An organic radical with 10 nuclei, in a field

An electron spin 1/2 has H = 100 Sᶻ + Σ A S·I (model values, MHz) with 4 × ¹H (I = 1/2, A = −5) and 6 × ¹³C (I = 1/2, A = −40). Bound the lowest energy E at M = Sᶻ + Σ Iᶻ = −7/2, 1/2 and 7/2.

Bounds are rounded outwards (lower ones down, upper ones up), and the pieces' minima and the coefficients in Hψ/ψ are rounded down. Gains and percentages come from the printed bounds.

A star of bonds has no sign problem, so by Perron–Frobenius each group's total spin K is maximal in the lowest state, K = (2, 3). Give each a piece A S·K + βSᶻ − μm, with m = Sᶻ + Kᶻ. These sum to H − μM if Σβ = 100 + μ, and then E ≥ μM + the sum of their minima. Their lower Breit–Rabi levels are −A/4 − μm − ½√(A²(K+½)² + 2Aβm + β²), or AK/2 ± β/2 − μm in the stretched states m = ±(K+½). With μ = 0, β = (100, 0) gives E ≥ −55.000 − 60.000 = −115 at every M.

Barta's bound is E ≥ min Hψ/ψ for any ψ > 0, with the off-diagonal elements made negative. View a group as 2K qubits with n up, and take ψ = Π zⁿ. To the diagonal energy, flip-flops add −Σ|A|z(2K − n)/2 with the electron up, and −Σ|A|n/(2z) with it down.

M = −7/2. The basis state Sᶻ = −1/2, Kᶻ = (0, −3) gives E ≤ −(100 + 40×3)/2 = −110. With μ = 2.34 the minima are:
  A = −5, β = 84, at m = −3/2: 1.25 + 3.51 − ½√(12.5² + 1260 + 84²) ≥ −41.263
  A = −40, β = 18.34, at m = −7/2 (stretched): −60 − 9.17 + 8.19 ≥ −60.980
So E ≥ −41.263 − 60.980 − 8.19 = −110.433. With z = (9.298, 1.126), Hψ/ψ is at least:
  electron up, Σn = 1: −113.1 + 20.745n₁ + 2.52n₂, least at (0, 1): −110.58
  electron down, Σn = 2: −115 + 2.231n₁ + 2.238n₂, least at (2, 0): −110.538
So E ≥ −110.58 by Barta. Diagonalizing 5 states certifies [−110.43086, −110.43085], with ⟨Kᶻ⟩ ≈ (−0.04, −2.96).

M = 1/2. The basis state Sᶻ = −1/2, Kᶻ = (2, −1) gives E ≤ −(100 − 5×2 + 40×1)/2 = −65. With μ = 9.7 the minima are:
  A = −5, β = 19, at m = 3/2: 1.25 − 14.55 − ½√(12.5² − 285 + 19²) ≥ −20.920
  A = −40, β = 90.7, at m = −1/2: 10 + 4.85 − ½√(140² + 3628 + 90.7²) ≥ −73.828
So E ≥ −20.920 − 73.828 + 4.85 = −89.898. With z = (6.95, 1.744), Hψ/ψ is at least:
  electron up, Σn = 5: −163.78 + 14.875n₁ + 14.88n₂, least at (4, 1): −89.4
  electron down, Σn = 6: −115 + 2.14n₁ + 8.532n₂, least at (4, 2): −89.376
So E ≥ −89.4 by Barta. Diagonalizing 10 states certifies [−88.6917, −88.6916], with ⟨Kᶻ⟩ ≈ (1.94, −1.07).

M = 7/2. The basis state Sᶻ = 1/2, Kᶻ = (0, 3) gives E ≤ (100 − 40×3)/2 = −10. With μ = 16 the minima are:
  A = −5, β = 25, at m = 3/2: 1.25 − 24 − ½√(12.5² − 375 + 25²) ≥ −32.828
  A = −40, β = 91, at m = 5/2: 10 − 40 − ½√(140² − 18200 + 91²) ≥ −79.197
So E ≥ −32.828 − 79.197 + 56 = −56.025. With z = (9.135, 2.017), Hψ/ψ is at least:
  electron up, Σn = 8: −218.39 + 20.337n₁ + 20.34n₂, least at (4, 4): −55.682
  electron down, Σn = 9: −115 + 2.226n₁ + 10.084n₂, least at (4, 5): −55.676
So E ≥ −55.682 by Barta. Diagonalizing 5 states certifies [−55.564, −55.563], with ⟨Kᶻ⟩ ≈ (1.97, 1.64).

Each bound's distance from the upper end of E's enclosure, relative to that end's gain below the basis state. The last two bounds optimize a log ψ that is quadratic in the n's:
M | gain | pieces | Barta | quadratic, lower | quadratic, upper
−7/2 | 0.43085 | 0.50% | 35% | −110.43086 (<0.01%) | −110.43085 (<0.01%)
1/2 | 23.6916 | 5.1% | 3.0% | −88.91 (0.92%) | −88.6914 (<0.01%)
7/2 | 45.563 | 1.0% | 0.26% | −55.564 (<0.01%) | −55.563 (<0.01%)